# Selected configuration interaction with a rigorous bound on everything left out: one C–N π bond and one unpaired electron of CN at 1.00 Å

CN, with its nuclei 1.00 Å apart along z. We keep 3 electrons in 4 localized ROHF/cc-pVDZ orbitals of the doublet, and freeze the other 10. Filled in the mean field: 1 = π(C–N). Half filled: 2 = sp(C). Empty: 3 = π*(C–N), 4 = outer π(C–N). Outer orbitals lie beyond the valence shells. The exchange integrals (pq|pq) listed below are rounded up, to keep the repulsion positive.

H = Σ h_pq E_pq + ½ Σ (pq|rs) (E_pq E_rs − δ_qr E_ps), where E_pq = a†_p↑ a_q↑ + a†_p↓ a_q↓. It is defined by these rounded integrals, in units of 10 millihartree, with h_pq = h_qp and (pq|rs) = (qp|rs) = (rs|pq). Any others are zero.
h11 = −158, h22 = −154, h33 = −106, h44 = −52, h13 = −6, h14 = 19, h34 = 6
(11|11) = 58, (11|22) = 45, (11|33) = 56, (11|44) = 41, (22|22) = 68, (22|33) = 49, (22|44) = 40, (33|33) = 58, (33|44) = 41, (44|44) = 37
(12|12) = 3, (13|13) = 15, (14|14) = 6, (23|23) = 5, (24|24) = 2, (34|34) = 6
(11|13) = −4, (11|14) = −10, (11|34) = −3, (22|13) = 11, (22|14) = −9, (22|34) = −8, (33|13) = −3, (33|14) = −11, (33|34) = −4, (44|13) = 3, (44|14) = −5, (44|34) = −3
(12|23) = 3, (12|24) = −1, (13|14) = −1, (13|34) = −6, (14|34) = 3, (23|24) = −1

Proved bounds are rounded outwards, and the gaps between them come from the printed numbers. Means, estimates and other approximate numbers below are rounded one at a time, so a list of them can miss its exact total in the last digit, and one that shows as zero may just be small.

Let E be the lowest energy of 3 electrons with total spin 1/2. Diagonalizing H among a few configurations gives an upper bound, and second-order perturbation theory estimates what the others add. The aim is to turn that estimate into a lower bound, without using any matrix element between two of the others. Write n1 = E_11, T12 = E_12 + E_21 and so on.

## A cheap bound that depends only on the occupations

Let δn = n − (2, 1, 0, 0), and let X_pq be δn_p for p = q and T_pq for p < q. Let W = ½ Σ (pq|rs) X_pq X_rs, summed over p ≤ q and r ≤ s. Then H − W is a one-electron operator, which is h plus the mean field's Hartree potential, less its Hartree energy and the self-interaction ½ Σ (pr|rq) E_pq:
H − W = −351 − 38 δn1 − 35 δn2 + 13 δn3 + 44.5 δn4 − 2.5 T13 + T14 − 3.5 T34
Completing the square on each T in W leaves a screened repulsion between the δn alone. Rounded, with its diagonal lowered until an exact Cholesky factorization shows that W − W′ is a sum of squares, it is
W′ = 19 δn1² + 23.5 δn2² + 17.5 δn3² + 15.5 δn4² + 34 δn1 δn2 + 36 δn1 δn3 + 34 δn1 δn4 + 36 δn2 δn3 + 31 δn2 δn4 + 33 δn3 δn4
Squaring a_p ± a_q and its adjoint shows that ±T_pq is at most n_p + n_q, at most 4 − n_p − n_q, and so at most 2. Bound each T in H − W by the first of these if the mean field puts fewer than two electrons in p and q, by the second if it puts more, and otherwise by 2. Then H ≥ M, where
M = −358 − 38 δn1 − 35 δn2 + 9.5 δn3 + 41 δn4 + W′

From here on, write the occupations in a row, and measure energies from that of the mean-field determinant 2100, which is −325. M is −33 there, so it is a poor bound by itself. But it is positive for most occupations, and only two of the 16 ways to occupy the orbitals with this spin have M ≤ 0:
2100: −33, 1200: −21.5

## Completing the square on the coupling

Let P project on some chosen occupations, with all their spin couplings, and Q on the rest. Take an energy L below the M of all the rest, and let D = Q (M − L) Q and C = Q H P. Then
H − L = (D + C)† D⁻¹ (D + C) + Q (H − M) Q + [P (H − L) P − C† D⁻¹ C].
The first two terms are nonnegative, so E ≥ L whenever the small matrix in brackets is. That matrix is second-order perturbation theory, with M in its denominators in place of the true energies. In each round below, the matrix in brackets was checked to be positive in exact arithmetic, and the upper bound, which is the lowest eigenvalue of PHP rounded up, was checked too. We stop if the two bounds differ by less than 1 millihartree plus 12% of the upper bound's size. Start with P as the occupations just listed.

## Round 1

P has two states. The upper bound is 0.00, and the highest L that works is −4.35. The lowest eigenvector x of the matrix in brackets has its main weights of about 1.00 on 2100.
For the main occupations outside P, the table shows the length v of the part of Hx that has them, the mean energy H̄ of that part, and how much it lowers the energy of x in perturbation theory and in the bound. The table has up to ten of them, those for which its last column is largest.

| occupations | v | H̄ | M | v²/(H̄ − L) | v²/(M − L) |
| --- | --- | --- | --- | --- | --- |
| 1110 | 3.74 | 46.1 | 15 | 0.28 | 0.72 |
| 1101 | 1.41 | 86.0 | 46.5 | 0.02 | 0.04 |
| 0120 | 15.00 | 110.0 | 64 | 1.97 | 3.29 |
| 0111 | 1.41 | 145.5 | 95.5 | 0.01 | 0.02 |
| 0102 | 6.00 | 182.0 | 127 | 0.19 | 0.27 |

Summed over everything outside P, with unrounded values, the energy of x is lowered by about 2.47 in perturbation theory and by 4.35 in the bound.
In the table, the difference is largest for 1110 and 0120, so move those into P.

## Round 2

P has five states. The upper bound is −2.37, and the highest L that works is −2.67. The lowest eigenvector x of the matrix in brackets has its main weights of about 0.97 on 2100 and 0.02 on 0120.

Summed over everything outside P, with unrounded values, the energy of x is lowered by about 0.19 in perturbation theory and by 0.30 in the bound.
The two bounds are now close, so stop here.

## Result

So −327.67 ≤ E ≤ −327.37 is proved for this Hamiltonian. The window is 0.30 wide (about 3.0 millihartree), against the 2.37 by which the upper bound lies below the mean-field determinant. Diagonalizing in floating point gives E ≈ −327.56, which isn't part of the proof.

# The same method for 4 electrons in 4 orbitals of [H₂B···H···SH]⁻ with H1 1.39 Å from B and 1.56 Å from S

The reacting complex [H₂B···H···SH]⁻, with H1 1.39 Å from B and 1.56 Å from S, in a straight line. It lies in the xy plane. We keep 4 electrons in 4 delocalized RHF/6-31G orbitals, named by their main parts, and freeze the other 22. Filled in the mean field: 1 = σ(H1–B) − p(S), 2 = σ(H1–B) + p(S). Empty: 3 = pz(B), 4 = σ*(H1–B). The exchange integrals (pq|pq) listed below are rounded up, to keep the repulsion positive.

H = Σ h_pq E_pq + ½ Σ (pq|rs) (E_pq E_rs − δ_qr E_ps), where E_pq = a†_p↑ a_q↑ + a†_p↓ a_q↓. It is defined by these rounded integrals, in millihartree, with h_pq = h_qp and (pq|rs) = (qp|rs) = (rs|pq). Any others are zero.
h11 = −1447, h22 = −1015, h33 = −815, h44 = −703, h12 = −36, h14 = −171, h24 = 6
(11|11) = 491, (11|22) = 348, (11|33) = 336, (11|44) = 514, (22|22) = 364, (22|33) = 256, (22|44) = 343, (33|33) = 478, (33|44) = 357, (44|44) = 584
(12|12) = 100, (13|13) = 23, (14|14) = 120, (23|23) = 19, (24|24) = 55, (34|34) = 20
(11|12) = 63, (11|14) = 95, (11|24) = −16, (22|12) = −27, (22|14) = 7, (22|24) = 25, (33|12) = 105, (33|14) = −32, (33|24) = −84, (44|12) = 71, (44|14) = 130, (44|24) = −20
(12|14) = −1, (12|24) = −63, (13|23) = 20, (13|34) = −18, (14|24) = 27, (23|34) = −18

Let E be the lowest energy of 4 electrons with total spin 0.

## A cheap bound that depends only on the occupations

Let δn = n − (2, 2, 0, 0), and let X_pq be δn_p for p = q and T_pq for p < q. Let W = ½ Σ (pq|rs) X_pq X_rs, summed over p ≤ q and r ≤ s. Then H − W is a one-electron operator, which is h plus the mean field's Hartree potential, less its Hartree energy and the self-interaction ½ Σ (pr|rq) E_pq:
H − W = −3094 − 136 δn1 + 140 δn2 + 99 δn3 + 621.5 δn4 − 5.5 T12 − 39 T14 + 31 T24
Completing the square on each T in W leaves a screened repulsion between the δn alone. Rounded, with its diagonal lowered until an exact Cholesky factorization shows that W − W′ is a sum of squares, it is
W′ = 186 δn1² + 175 δn2² + 172.5 δn3² + 194 δn4² + 358 δn1 δn2 + 298 δn1 δn3 + 366 δn1 δn4 + 294 δn2 δn3 + 358 δn2 δn4 + 312 δn3 δn4
Squaring a_p ± a_q and its adjoint shows that ±T_pq is at most n_p + n_q, at most 4 − n_p − n_q, and so at most 2. Bound each T in H − W by the first of these if the mean field puts fewer than two electrons in p and q, by the second if it puts more, and otherwise by 2. Then H ≥ M, where
M = −3234 − 130.5 δn1 + 145.5 δn2 + 99 δn3 + 621.5 δn4 + W′

From here on, write the occupations in a row, and measure energies from that of the mean-field determinant 2200, which is −2877. M is −357 there, so it is a poor bound by itself. But it is positive for most occupations, and only four of the 19 ways to occupy the orbitals with this spin have M ≤ 0:
2200: −357, 2110: −350, 2020: −236, 1210: −67

## Completing the square on the coupling

In each round below, the matrix in brackets was checked to be positive in exact arithmetic, and the upper bound, which is the lowest eigenvalue of PHP rounded up, was checked too. Start with P as the occupations just listed.

## Round 1

P has four states. The upper bound is −0.5, and the highest L that works is −107.5. The lowest eigenvector x of the matrix in brackets has its main weights of about 0.39 on 2200 and 0.61 on 2020.

| occupations | v | H̄ | M | v²/(H̄ − L) | v²/(M − L) |
| --- | --- | --- | --- | --- | --- |
| 2101 | 19.9 | 658 | 130 | 0.5 | 1.7 |
| 2002 | 18.5 | 1468 | 639 | 0.2 | 0.5 |
| 1201 | 0.9 | 922 | 409 | 0.0 | 0.0 |
| 1120 | 258.0 | 853 | 51 | 69.3 | 420.0 |
| 1102 | 23.7 | 1580 | 918 | 0.3 | 0.5 |
| 1021 | 135.1 | 1552 | 558 | 11.0 | 27.4 |
| 0220 | 64.0 | 1045 | 344 | 3.6 | 9.1 |
| 0202 | 74.6 | 1651 | 1203 | 3.2 | 4.2 |
| 0121 | 1.1 | 1592 | 851 | 0.0 | 0.0 |
| 0022 | 94.0 | 2291 | 1380 | 3.7 | 5.9 |

Summed over everything outside P, with unrounded values, the energy of x is lowered by about 91.8 in perturbation theory and by 469.2 in the bound.
In the table, the difference is largest for 1120, so move that into P.

## Round 2

P has five states. The upper bound is −2.5, and the highest L that works is −22.8. The lowest eigenvector x of the matrix in brackets has its main weights of about 0.99 on 2200.

| occupations | v | H̄ | M | v²/(H̄ − L) | v²/(M − L) |
| --- | --- | --- | --- | --- | --- |
| 2101 | 2.6 | 658 | 130 | 0.0 | 0.0 |
| 2002 | 53.8 | 1468 | 639 | 1.9 | 4.4 |
| 1201 | 2.8 | 922 | 409 | 0.0 | 0.0 |
| 1102 | 36.5 | 1580 | 918 | 0.8 | 1.4 |
| 1021 | 3.6 | 1552 | 558 | 0.0 | 0.0 |
| 0220 | 31.5 | 1045 | 344 | 0.9 | 2.7 |
| 0202 | 119.5 | 1651 | 1203 | 8.5 | 11.6 |
| 0121 | 20.3 | 1592 | 851 | 0.3 | 0.5 |
| 0022 | 3.0 | 2291 | 1380 | 0.0 | 0.0 |

Summed over everything outside P, with unrounded values, the energy of x is lowered by about 12.5 in perturbation theory and by 20.7 in the bound.
In the table, the difference is largest for 2002, 0220 and 0202, so move those into P.

## Round 3

P has eight states. The upper bound is −13.2, and the highest L that works is −16.4. The lowest eigenvector x of the matrix in brackets has its main weights of about 0.99 on 2200.

| occupations | v | H̄ | M | v²/(H̄ − L) | v²/(M − L) |
| --- | --- | --- | --- | --- | --- |
| 2101 | 5.0 | 658 | 130 | 0.0 | 0.2 |
| 1201 | 4.2 | 922 | 409 | 0.0 | 0.0 |
| 1102 | 50.1 | 1580 | 918 | 1.6 | 2.7 |
| 1021 | 1.0 | 1552 | 558 | 0.0 | 0.0 |
| 0121 | 14.6 | 1592 | 851 | 0.1 | 0.2 |
| 0022 | 8.1 | 2291 | 1380 | 0.0 | 0.0 |

Summed over everything outside P, with unrounded values, the energy of x is lowered by about 1.8 in perturbation theory and by 3.2 in the bound.
In the table, the difference is largest for 1102, so move that into P.

## Round 4

P has nine states. The upper bound is −14.7, and the highest L that works is −15.1. The lowest eigenvector x of the matrix in brackets has its main weights of about 0.99 on 2200.

Summed over everything outside P, with unrounded values, the energy of x is lowered by about 0.2 in perturbation theory and by 0.3 in the bound.
The two bounds are now close, so stop here.

## Result

So −2892.1 ≤ E ≤ −2891.7 is proved for this Hamiltonian. The window is 0.4 millihartree wide, against the 14.7 by which the upper bound lies below the mean-field determinant. Diagonalizing in floating point gives E ≈ −2891.9, which isn't part of the proof.

# The same method for 5 electrons in 5 orbitals of H₂B···F···CH=CH₂ with F 2.10 Å from B and 1.56 Å from C5

The reacting complex H₂B···F···CH=CH₂, with F 2.10 Å from B and 1.56 Å from C5, in a straight line. We keep 5 electrons in 5 localized ROHF/6-31G orbitals of the doublet, and freeze the other 26. Filled in the mean field: 1 = σ(F–C5), 2 = p(F). Half filled: 3 = sp(B). Empty: 4 = p(B), 5 = σ*(F–C5). The exchange integrals (pq|pq) listed below are rounded up, to keep the repulsion positive.

H = Σ h_pq E_pq + ½ Σ (pq|rs) (E_pq E_rs − δ_qr E_ps), where E_pq = a†_p↑ a_q↑ + a†_p↓ a_q↓. It is defined by these rounded integrals, in units of 10 millihartree, with h_pq = h_qp and (pq|rs) = (qp|rs) = (rs|pq). Any others are zero.
h11 = −323, h22 = −316, h33 = −143, h44 = −113, h55 = −203, h13 = −1, h15 = −61, h24 = 11, h35 = 11
(11|11) = 77, (11|22) = 70, (11|33) = 28, (11|44) = 21, (11|55) = 63, (22|22) = 89, (22|33) = 31, (22|44) = 24, (22|55) = 54, (33|33) = 49, (33|44) = 42, (33|55) = 26, (44|44) = 48, (44|55) = 19, (55|55) = 62
(12|12) = 5, (13|13) = 2, (14|14) = 1, (15|15) = 19, (24|24) = 1, (25|25) = 2, (34|34) = 5, (35|35) = 4, (45|45) = 1
(11|13) = 3, (11|15) = 15, (11|24) = −3, (11|35) = −5, (22|13) = 1, (22|15) = 22, (22|24) = −5, (22|35) = −1, (33|13) = −4, (33|15) = 4, (33|24) = 1, (33|35) = 6, (44|13) = −3, (44|15) = 3, (44|24) = 1, (44|35) = 6, (55|13) = 4, (55|15) = 3, (55|24) = −2, (55|35) = −7
(12|25) = 3, (13|15) = −2, (13|35) = −2, (14|34) = −1, (15|24) = −2, (15|35) = 3, (34|45) = 1

Let E be the lowest energy of 5 electrons with total spin 1/2.

## A cheap bound that depends only on the occupations

Let δn = n − (2, 2, 1, 0, 0), and let X_pq be δn_p for p = q and T_pq for p < q. Let W = ½ Σ (pq|rs) X_pq X_rs, summed over p ≤ q and r ≤ s. Then H − W is a one-electron operator, which is h plus the mean field's Hartree potential, less its Hartree energy and the self-interaction ½ Σ (pr|rq) E_pq:
H − W = −897.5 − 53 δn1 − 15.5 δn2 − 6 δn3 − 9 δn4 + 13 δn5 + 2.5 T13 + 7.5 T15 − 2 T24 + 6 T35
Completing the square on each T in W leaves a screened repulsion between the δn alone. Rounded, with its diagonal lowered until an exact Cholesky factorization shows that W − W′ is a sum of squares, it is
W′ = 23.5 δn1² + 24.5 δn2² + 18.5 δn3² + 18.5 δn4² + 21.5 δn5² + 40 δn1 δn2 + 38 δn1 δn3 + 31 δn1 δn4 + 43 δn1 δn5 + 37 δn2 δn3 + 30 δn2 δn4 + 37 δn2 δn5 + 32 δn3 δn4 + 39 δn3 δn5 + 31 δn4 δn5
Squaring a_p ± a_q and its adjoint shows that ±T_pq is at most n_p + n_q, at most 4 − n_p − n_q, and so at most 2. Bound each T in H − W by the first of these if the mean field puts fewer than two electrons in p and q, by the second if it puts more, and otherwise by 2. Then H ≥ M, where
M = −925 − 50.5 δn1 − 15.5 δn2 − 9.5 δn3 − 9 δn4 + 7 δn5 + W′

From here on, write the occupations in a row, and measure energies from that of the mean-field determinant 22100, which is −869. M is −56 there, so it is a poor bound by itself. But it is positive for most occupations, and only twelve of the 51 ways to occupy the orbitals with this spin have M ≤ 0:
22100: −56, 22010: −50.5, 22001: −38.5, 21200: −44, 21110: −36.5, 21101: −24.5, 21020: −19, 21011: −20, 21002: −3, 20210: −10.5, 12200: −11, 12110: −3.5

## Completing the square on the coupling

In each round below, the matrix in brackets was checked to be positive in exact arithmetic, and the upper bound, which is the lowest eigenvalue of PHP rounded up, was checked too. Start with P as the occupations just listed.

## Round 1

P has 16 states. The upper bound is −0.06, and the highest L that works is −7.26. The lowest eigenvector x of the matrix in brackets has its main weights of about 0.97 on 22100.

| occupations | v | H̄ | M | v²/(H̄ − L) | v²/(M − L) |
| --- | --- | --- | --- | --- | --- |
| 20120 | 1.90 | 194.0 | 9 | 0.02 | 0.22 |
| 20102 | 1.97 | 129.0 | 25 | 0.03 | 0.12 |
| 12101 | 4.64 | 62.0 | 3.5 | 0.31 | 2.00 |
| 12020 | 1.34 | 95.0 | 14 | 0.02 | 0.08 |
| 12002 | 3.01 | 113.0 | 20 | 0.08 | 0.33 |
| 11210 | 0.77 | 189.0 | 12.5 | 0.00 | 0.03 |
| 11111 | 6.31 | 158.9 | 26 | 0.24 | 1.20 |
| 11012 | 1.37 | 136.8 | 41.5 | 0.01 | 0.04 |
| 02102 | 18.28 | 161.0 | 67 | 1.99 | 4.50 |
| 01112 | 1.70 | 238.5 | 92.5 | 0.01 | 0.03 |

Summed over everything outside P, with unrounded values, the energy of x is lowered by about 2.72 in perturbation theory and by 8.60 in the bound.
In the table, the difference is largest for 12101, 11111 and 02102, so move those into P.

## Round 2

P has 24 states. The upper bound is −2.50, and the highest L that works is −4.13. The lowest eigenvector x of the matrix in brackets has its main weights of about 1.00 on 22010.
So L is now limited by a state that is unlike the mean field. What lowers it most is its coupling to 02012, whose M is 74.63 above L.

| occupations | v | H̄ | M | v²/(H̄ − L) | v²/(M − L) |
| --- | --- | --- | --- | --- | --- |
| 20111 | 0.25 | 129.3 | 8 | 0.00 | 0.01 |
| 20012 | 2.02 | 135.0 | 28.5 | 0.03 | 0.13 |
| 12011 | 3.15 | 95.9 | 8 | 0.10 | 0.82 |
| 11120 | 0.26 | 207.1 | 32 | 0.00 | 0.00 |
| 11021 | 3.56 | 176.6 | 42.5 | 0.07 | 0.27 |
| 10211 | 0.29 | 295.0 | 56 | 0.00 | 0.00 |
| 02210 | 2.31 | 226.0 | 51.5 | 0.02 | 0.10 |
| 02111 | 2.32 | 170.5 | 60 | 0.03 | 0.08 |
| 02012 | 18.83 | 165.0 | 70.5 | 2.10 | 4.75 |
| 01022 | 0.50 | 258.0 | 108 | 0.00 | 0.00 |

Summed over everything outside P, with unrounded values, the energy of x is lowered by about 2.35 in perturbation theory and by 6.16 in the bound.
In the table, the difference is largest for 12011 and 02012, so move those into P.

## Round 3

P has 27 states. The upper bound is −2.50, and the highest L that works is −3.45. The lowest eigenvector x of the matrix in brackets has its main weights of about 0.98 on 22100 and 0.02 on 02102.

| occupations | v | H̄ | M | v²/(H̄ − L) | v²/(M − L) |
| --- | --- | --- | --- | --- | --- |
| 20120 | 0.79 | 194.0 | 9 | 0.00 | 0.05 |
| 20102 | 1.47 | 129.0 | 25 | 0.02 | 0.08 |
| 12020 | 0.90 | 95.0 | 14 | 0.01 | 0.05 |
| 12002 | 3.75 | 113.0 | 20 | 0.12 | 0.60 |
| 11210 | 0.58 | 188.1 | 12.5 | 0.00 | 0.02 |
| 11012 | 0.60 | 136.4 | 41.5 | 0.00 | 0.01 |
| 10121 | 0.33 | 309.9 | 74.5 | 0.00 | 0.00 |
| 02201 | 3.04 | 164.0 | 53.5 | 0.06 | 0.16 |
| 02120 | 0.85 | 240.0 | 71 | 0.00 | 0.01 |
| 01112 | 1.73 | 239.3 | 92.5 | 0.01 | 0.03 |

Summed over everything outside P, with unrounded values, the energy of x is lowered by about 0.22 in perturbation theory and by 1.01 in the bound.
In the table, the difference is largest for 12002 and 02201, so move those into P.

## Round 4

P has 29 states. The upper bound is −2.66, and the highest L that works is −2.91. The lowest eigenvector x of the matrix in brackets has its main weights of about 0.98 on 22100.

Summed over everything outside P, with unrounded values, the energy of x is lowered by about 0.05 in perturbation theory and by 0.25 in the bound.
The two bounds are now close, so stop here.

## Result

So −871.91 ≤ E ≤ −871.66 is proved for this Hamiltonian. The window is 0.25 wide (about 2.5 millihartree), against the 2.66 by which the upper bound lies below the mean-field determinant. Diagonalizing in floating point gives E ≈ −871.71, which isn't part of the proof.

# The same method for 8 electrons in 6 orbitals of [H₂N···H···N=CH₂]⁻ with H1 1.41 Å from N2 and 1.14 Å from N5

The reacting complex [H₂N···H···N=CH₂]⁻, with H1 1.41 Å from N2 and 1.14 Å from N5, in a straight line. Bond lengths in Å: N5–C 1.25; C–H7 1.10. We keep 8 electrons in 6 localized RHF/6-31G* orbitals, and freeze the other 18. Filled in the mean field: 1 = σ(C–H7), 2 = σ(H1–N5), 3 = sp(N5), 4 = π(N5–C). Empty: 5 = π*(N5–C), 6 = σ*(C–H7). The exchange integrals (pq|pq) listed below are rounded up, to keep the repulsion positive.

H = Σ h_pq E_pq + ½ Σ (pq|rs) (E_pq E_rs − δ_qr E_ps), where E_pq = a†_p↑ a_q↑ + a†_p↓ a_q↓. It is defined by these rounded integrals, in millihartree, with h_pq = h_qp and (pq|rs) = (qp|rs) = (rs|pq). Any others are zero.
h11 = −2962, h22 = −3622, h33 = −3431, h44 = −3149, h55 = −3020, h66 = −2143, h12 = −60, h13 = 118, h16 = −315, h23 = −130, h26 = 83, h36 = −108, h45 = −361
(11|11) = 694, (11|22) = 271, (11|33) = 254, (11|44) = 373, (11|55) = 390, (11|66) = 635, (22|22) = 750, (22|33) = 534, (22|44) = 438, (22|55) = 483, (22|66) = 289, (33|33) = 728, (33|44) = 447, (33|55) = 500, (33|66) = 285, (44|44) = 489, (44|55) = 503, (44|66) = 387, (55|55) = 549, (55|66) = 407, (66|66) = 631
(12|12) = 2, (13|13) = 4, (14|14) = 18, (15|15) = 24, (16|16) = 154, (23|23) = 38, (24|24) = 23, (25|25) = 33, (26|26) = 9, (34|34) = 29, (35|35) = 45, (36|36) = 18, (45|45) = 151, (46|46) = 13, (56|56) = 19
(11|12) = −6, (11|13) = 5, (11|16) = 6, (11|23) = −19, (11|26) = 21, (11|36) = −40, (11|45) = −103, (22|12) = 1, (22|13) = −12, (22|16) = 39, (22|23) = 32, (22|26) = −49, (22|36) = 35, (22|45) = 142, (33|12) = 8, (33|13) = −11, (33|16) = 43, (33|23) = 25, (33|26) = −24, (33|36) = 72, (33|45) = 150, (44|12) = 7, (44|13) = −15, (44|16) = 79, (44|23) = −7, (44|26) = −7, (44|36) = 13, (44|45) = 20, (55|12) = 6, (55|13) = −14, (55|16) = 88, (55|23) = 5, (55|26) = −13, (55|36) = 22, (55|45) = 40, (66|12) = −3, (66|13) = 3, (66|16) = 7, (66|23) = −19, (66|26) = 21, (66|36) = −34, (66|45) = −92
(12|13) = −2, (12|16) = 10, (12|23) = −2, (12|36) = 1, (13|16) = −17, (13|23) = 3, (13|26) = 1, (13|36) = −1, (14|15) = −20, (14|24) = 1, (14|25) = 2, (14|34) = −2, (14|35) = 3, (14|46) = 12, (14|56) = −15, (15|24) = −2, (15|25) = −4, (15|35) = −6, (15|46) = −14, (15|56) = 18, (16|23) = −4, (16|26) = −3, (16|36) = 7, (16|45) = −34, (23|26) = −2, (23|36) = 4, (23|45) = 20, (24|25) = 25, (24|34) = 9, (24|35) = 14, (24|56) = −3, (25|34) = 14, (25|35) = 21, (25|56) = −3, (26|36) = −6, (26|45) = −22, (34|35) = 33, (34|56) = 5, (35|46) = 5, (36|45) = 33, (46|56) = −14

Let E be the lowest energy of 8 electrons with total spin 0.

## A cheap bound that depends only on the occupations

Let δn = n − (2, 2, 2, 2, 0, 0), and let X_pq be δn_p for p = q and T_pq for p < q. Let W = ½ Σ (pq|rs) X_pq X_rs, summed over p ≤ q and r ≤ s. Then H − W is a one-electron operator, which is h plus the mean field's Hartree potential, less its Hartree energy and the self-interaction ½ Σ (pr|rq) E_pq:
H − W = −15074 − 226 δn1 − 63.5 δn2 + 64 δn3 − 16.5 δn4 + 321.5 δn5 + 627 δn6 − 36 T12 + 56.5 T13 − 2 T16 − 107.5 T23 − 26.5 T26 + 42.5 T36 + 15 T45
Completing the square on each T in W leaves a screened repulsion between the δn alone. Rounded, with its diagonal lowered until an exact Cholesky factorization shows that W − W′ is a sum of squares, it is
W′ = 279.5 δn1² + 220.5 δn2² + 206 δn3² + 210.5 δn4² + 231 δn5² + 268 δn6² + 398 δn1 δn2 + 434 δn1 δn3 + 402 δn1 δn4 + 437 δn1 δn5 + 526 δn1 δn6 + 368 δn2 δn3 + 371 δn2 δn4 + 380 δn2 δn5 + 414 δn2 δn6 + 371 δn3 δn4 + 391 δn3 δn5 + 434 δn3 δn6 + 433 δn4 δn5 + 410 δn4 δn6 + 449 δn5 δn6
Squaring a_p ± a_q and its adjoint shows that ±T_pq is at most n_p + n_q, at most 4 − n_p − n_q, and so at most 2. Bound each T in H − W by the first of these if the mean field puts fewer than two electrons in p and q, by the second if it puts more, and otherwise by 2. Then H ≥ M, where
M = −15246 − 133.5 δn1 + 80 δn2 + 228 δn3 − 16.5 δn4 + 321.5 δn5 + 627 δn6 + W′

From here on, write the occupations in a row, and measure energies from that of the mean-field determinant 222200, which is −14627. M is −619 there, so it is a poor bound by itself. But it is positive for most occupations, and only ten of the 90 ways to occupy the orbitals with this spin have M ≤ 0:
222200: −619, 222110: −272.5, 221210: −479.5, 221201: −180, 221120: −124, 220220: −248, 220211: −4.5, 212210: −306, 211220: −107.5, 122210: −90.5

## Completing the square on the coupling

In each round below, the matrix in brackets was checked to be positive in exact arithmetic, and the upper bound, which is the lowest eigenvalue of PHP rounded up, was checked too. Start with P as the occupations just listed.

## Round 1

P has ten states. The upper bound is −2.5, and the highest L that works is −150.0. The lowest eigenvector x of the matrix in brackets has its main weights of about 0.98 on 222200.

| occupations | v | H̄ | M | v²/(H̄ − L) | v²/(M − L) |
| --- | --- | --- | --- | --- | --- |
| 222020 | 150.5 | 714 | 91 | 26.2 | 94.0 |
| 221111 | 98.8 | 1366 | 185.5 | 6.4 | 29.1 |
| 221021 | 15.1 | 1568 | 568 | 0.1 | 0.3 |
| 220202 | 35.2 | 2573 | 339 | 0.5 | 2.5 |
| 212201 | 18.1 | 1033 | 2.5 | 0.3 | 2.1 |
| 212111 | 41.9 | 1502 | 379 | 1.1 | 3.3 |
| 202220 | 33.5 | 1289 | 150 | 0.8 | 3.7 |
| 122111 | 58.1 | 1430 | 513.5 | 2.1 | 5.1 |
| 022220 | 24.9 | 1681 | 585 | 0.3 | 0.8 |
| 022202 | 149.9 | 1795 | 988 | 11.6 | 19.7 |

Summed over everything outside P, with unrounded values, the energy of x is lowered by about 49.9 in perturbation theory and by 162.2 in the bound.
In the table, the difference is largest for 222020 and 221111, so move those into P.

## Round 2

P has 13 states. The upper bound is −34.3, and the highest L that works is −69.8. The lowest eigenvector x of the matrix in brackets has its main weights of about 0.97 on 222200 and 0.03 on 222020.

| occupations | v | H̄ | M | v²/(H̄ − L) | v²/(M − L) |
| --- | --- | --- | --- | --- | --- |
| 220202 | 17.2 | 2573 | 339 | 0.1 | 0.7 |
| 212111 | 42.0 | 1502 | 379 | 1.1 | 3.9 |
| 202220 | 31.1 | 1289 | 150 | 0.7 | 4.4 |
| 122111 | 49.9 | 1350 | 513.5 | 1.8 | 4.3 |
| 121220 | 6.0 | 854 | 117 | 0.0 | 0.2 |
| 121202 | 12.0 | 1731 | 612 | 0.1 | 0.2 |
| 112220 | 6.9 | 1036 | 265.5 | 0.0 | 0.1 |
| 022220 | 20.4 | 1681 | 585 | 0.2 | 0.6 |
| 022202 | 150.8 | 1795 | 988 | 12.2 | 21.5 |
| 022022 | 26.9 | 2521 | 1714 | 0.3 | 0.4 |

Summed over everything outside P, with unrounded values, the energy of x is lowered by about 16.8 in perturbation theory and by 37.0 in the bound.
In the table, the difference is largest for 212111, 202220, 122111 and 022202, so move those into P.

## Round 3

P has 19 states. The upper bound is −49.7, and the highest L that works is −90.8. The lowest eigenvector x of the matrix in brackets has its main weights of about 0.36 on 222200, 0.07 on 222110, 0.20 on 221201, 0.02 on 221111 and 0.34 on 212111.

| occupations | v | H̄ | M | v²/(H̄ − L) | v²/(M − L) |
| --- | --- | --- | --- | --- | --- |
| 221021 | 28.4 | 1568 | 568 | 0.5 | 1.2 |
| 220202 | 71.4 | 2573 | 339 | 1.9 | 11.9 |
| 212201 | 250.9 | 1033 | 2.5 | 56.0 | 674.7 |
| 212021 | 164.0 | 1701 | 772.5 | 15.0 | 31.2 |
| 211112 | 27.5 | 2980 | 893 | 0.2 | 0.8 |
| 210221 | 21.0 | 2306 | 379.5 | 0.2 | 0.9 |
| 202112 | 55.9 | 3297 | 1179.5 | 0.9 | 2.5 |
| 121220 | 16.6 | 854 | 117 | 0.3 | 1.3 |
| 121202 | 27.6 | 1731 | 612 | 0.4 | 1.1 |
| 112202 | 25.4 | 1874 | 778.5 | 0.3 | 0.7 |

Summed over everything outside P, with unrounded values, the energy of x is lowered by about 78.4 in perturbation theory and by 731.9 in the bound.
In the table, the difference is largest for 212201, so move that into P.

## Round 4

P has 20 states. The upper bound is −49.8, and the highest L that works is −53.9. The lowest eigenvector x of the matrix in brackets has its main weights of about 0.95 on 222200 and 0.04 on 222020.

Summed over everything outside P, with unrounded values, the energy of x is lowered by about 1.7 in perturbation theory and by 4.2 in the bound.
The two bounds are now close, so stop here.

## Result

So −14680.9 ≤ E ≤ −14676.8 is proved for this Hamiltonian. The window is 4.1 millihartree wide, against the 49.8 by which the upper bound lies below the mean-field determinant. Diagonalizing in floating point gives E ≈ −14678.5, which isn't part of the proof.